NH⁷⁺ at a bond length of 0.4, 5fπ state: a lower bound for an excited state, by cutting at its nodes

An electron moves around two fixed nuclei on the z axis: A, of charge 7, at z = −0.2, and B, of charge 1, at z = 0.2. Its distances are a from A and b from B. In atomic units, without the constant Coulomb energy between A and B,
  H = −∇²/2 + V, with V = −7/a − 1/b.
Use the prolate spheroidal coordinates λ = 5(a + b)/2 and μ = 5(a − b)/2, and let p = λ² − μ², so that λ ≥ 1, −1 ≤ μ ≤ 1 and V = 30μ/p − 40λ/p. The eigenfunctions with angular momentum 1 about the axis can be taken to be (x + iy) times a function of λ times a function of μ. E is the energy of the one with one node in λ and two nodes in μ, named here by its united-atom limit. Numerically, E ≈ −1.28271 (computed). The task is to prove E ≥ −1.286 without a basis set.

With the factor x + iy taken out, 0.08p(H + 1.286) acts as the sum of
  L = −(λ² − 1)∂²/∂λ² − 4λ∂/∂λ + 0.10288λ² − 3.2λ and
  M = −(1 − μ²)∂²/∂μ² + 4μ∂/∂μ + 2.4μ − 0.10288μ².
Let F be L's eigenvalue with one node, and G be M's with two nodes. If −1.286 is replaced by a higher energy, F + G falls, because p > 0, and it vanishes at E. So the claim is that F + G ≥ 0. Numerically F ≈ −9.9555 and G ≈ 9.9998, so the two lower bounds can afford to lose 0.0443 between them.

To bound an eigenvalue with n nodes, cut the range at any n points. Vanishing there is n conditions, so by the min–max principle the eigenvalue is at least the lowest of the pieces' own lowest eigenvalues, for functions that vanish at the cuts. Nothing is lost if the cuts are at the true nodes. By Barta's inequality, a piece's lowest eigenvalue is at least the infimum of w = Lφ/φ, or Mφ/φ, for any smooth φ that is positive inside it. Take φ to be exp(−S) times a factor that vanishes at the cuts, with separate coefficients in S on each piece. Each round works on one variable, and first tries moving its cuts, if any are free to move. If there are none, or that wins back too little of the loss, it adds a term instead. The terms to try are drawn at random from a short list, with some constants sized from the computed mean of λ on its outermost piece. They are judged by the total over the pieces, since moving the cuts can share out a gain. Optimized values are only computed. The losses come from the printed numbers, as does the final percentage, which is rounded up.

A hydrogen-like 5f orbital with this energy has its radial node at r ≈ 2.49. At that distance from the axis in the midplane, λ = √(1 + 25r²), so first cut at λ = 12.5.
On 1 ≤ λ ≤ 12.5, with φ = (12.5 − λ) exp(−αλ),
  w = −α²(λ² − 1) + (4α − 3.2)λ + 0.10288λ² − 2α(λ² − 1)/(12.5 − λ) + 4λ/(12.5 − λ).
The best choice is α ≈ 0.061, for which inf w ≈ −11.94.
On λ ≥ 12.5, with φ = (λ − 12.5) exp(−αλ),
  w = −α²(λ² − 1) + (4α − 3.2)λ + 0.10288λ² + 2α(λ² − 1)/(λ − 12.5) − 4λ/(λ − 12.5).
The best choice is α ≈ 0.224, for which inf w ≈ −11.80.

First cut μ at the nodes of the united atom's spherical harmonic, μ = −0.45 and 0.45. With only μ in S, some piece has no bound (computed), so include μ² too.
On −1 ≤ μ ≤ −0.45, with φ = (−0.45 − μ) exp(−αμ − βμ²),
  w = 2β(1 − μ²) + (2.4 − 4α)μ − (8β + 0.10288)μ² − 2α(1 − μ²)/(−0.45 − μ) − 4μ/(−0.45 − μ) − 4βμ(1 − μ²)/(−0.45 − μ) − (1 − μ²)(α + 2βμ)².
The best choice is α ≈ 1.23 and β ≈ 0.208, for which inf w ≈ 8.03.
On −0.45 ≤ μ ≤ 0.45, with φ = (0.45 + μ)(0.45 − μ) exp(−αμ − βμ²),
  w = 2β(1 − μ²) + (2.4 − 4α)μ − (8β + 0.10288)μ² − (10μ² − 2)/((0.45 + μ)(0.45 − μ)) − 4αμ(1 − μ²)/((0.45 + μ)(0.45 − μ)) − 8βμ²(1 − μ²)/((0.45 + μ)(0.45 − μ)) − (1 − μ²)(α + 2βμ)².
The best choice is α ≈ 0.068 and β ≈ −0.095, for which inf w ≈ 9.65.
On 0.45 ≤ μ ≤ 1, with φ = (μ − 0.45) exp(−αμ − βμ²),
  w = 2β(1 − μ²) + (2.4 − 4α)μ − (8β + 0.10288)μ² + 2α(1 − μ²)/(μ − 0.45) + 4μ/(μ − 0.45) + 4βμ(1 − μ²)/(μ − 0.45) − (1 − μ²)(α + 2βμ)².
The best choice is α ≈ −1.30 and β ≈ 0.363, for which inf w ≈ 11.87.

Round 1. The bounds lose 2.0 on F and 2.0 on G, so work on F. An attempt to move the cut gains little. The piece whose bound is furthest below its own computed level is λ ≥ 12.5, where the best S is about 0.223λ, for which w is 24.9, −9.1, −11.6, 6.3 and 110.6 at λ = 13, 16, 22, 37 and 66. Try another term in S:
  term | inf w on each piece
  1/(1 + λ) | −10.560, −10.257
  ln(20 + λ) | −10.687, −10.814
  ln(1 + λ) | −10.146, −9.917
Keep ln(1 + λ), which has the highest total, so that S = αλ + β ln(1 + λ).

Round 2. The bounds lose 0.19 on F and 2.0 on G, so work on G. The lowest piece is −1 ≤ μ ≤ −0.45. A piece's level rises as it shrinks, so adjust the cuts numerically, towards equal bounds. Rounded, the new cuts are at μ = −0.5217 and 0.363, and inf w on the pieces is 9.961, 9.961 and 9.960.

Round 3. The bounds lose 0.19 on F and 0.040 on G, so work on F. The lowest piece is 1 ≤ λ ≤ 12.5. A piece's level rises as it shrinks, so adjust the cut numerically, towards equal bounds. Rounded, the new cut is at λ = 12.42, and inf w on the pieces is −10.070 and −10.059.

Round 4. The bounds lose 0.11 on F and 0.040 on G, so work on F. An attempt to move the cut gains little. The piece whose bound is furthest below its own computed level is 1 ≤ λ ≤ 12.42, where the best S is about 0.3409λ − 2.4 ln(1 + λ), for which w is −8.46, −9.83, −10.05, −9.92 and −9.68 at λ = 2, 4, 7, 9 and 12. Try another term in S:
  term | inf w on each piece
  λ³ | −9.9953, −10.0594
  ln(λ) | −9.9487, −9.9746
  λ² | −9.9867, −10.0594
On the unbounded piece, λ² or λ³ would send w to −∞, so neither is ever used there, and the last entry in such a row is just the old bound.
Keep ln(λ), which has the highest total, so that S = αλ + β ln(1 + λ) + γ ln(λ).

Round 5. The bounds lose 0.019 on F and 0.040 on G, so work on G. An attempt to move the cuts gains little. The piece whose bound is furthest below its own computed level is 0.363 ≤ μ ≤ 1, where the best S is about −0.8819μ + 0.268μ², for which w is 17.558, 10.185, 9.961, 10.004 and 9.992 at μ = 0.39, 0.53, 0.68, 0.82 and 0.95. Try another term in S:
  term | inf w on each piece
  ln(1 + μ²) | 10.004, 9.962, 10.021
  1/(2 + μ) | 9.997, 9.961, 10.020
  1/(2 − μ) | 10.003, 9.962, 10.008
  μ⁶ | 9.996, 9.962, 10.006
  ln(2 − μ) | 10.003, 9.962, 10.010
Keep ln(1 + μ²), which has the highest total, so that S = αμ + βμ² + γ ln(1 + μ²).

Round 6. The bounds lose 0.019 on F and 0.038 on G, so work on G. The lowest piece is −0.5217 ≤ μ ≤ 0.363. A piece's level rises as it shrinks, so adjust the cuts numerically, towards equal bounds. Rounded, the new cuts are at μ = −0.52153 and 0.36184, and inf w on the pieces is 9.9991, 9.9990 and 9.9989.

The bounds are now about −9.9746 and 9.9989, whose sum is safely positive. So it is enough to prove F ≥ −9.99 and G ≥ 9.99. On each piece, try subsets of the terms, and keep the fewest that leave room for rounding. Round their coefficients one at a time, optimizing the rest again. With these rounded coefficients, each piece's inequality is one for a polynomial on an interval, and is proved by Bernstein subdivision:
  1 ≤ λ ≤ 12.42: φ = (12.42 − λ) exp(−S) with S = 0.319λ − 1.95 ln(λ) gives w ≥ −9.99
  λ ≥ 12.42: φ = (λ − 12.42) exp(−S) with S = 0.32λ − 1.96 ln(λ) gives w ≥ −9.99
  −1 ≤ μ ≤ −0.52153: φ = (−0.52153 − μ) exp(−S) with S = 2.358μ + 0.26μ² + 0.8 ln(1 + μ²) gives w ≥ 9.99
  −0.52153 ≤ μ ≤ 0.36184: φ = (0.36184 − μ)(0.52153 + μ) exp(−S) with S = 0.2999μ − 0.0008μ² gives w ≥ 9.99
  0.36184 ≤ μ ≤ 1: φ = (μ − 0.36184) exp(−S) with S = −1.292μ + 0.217μ² + 0.5 ln(1 + μ²) gives w ≥ 9.99
Hence F + G ≥ 0, and E ≥ −1.286, which is within 0.26% of the computed E.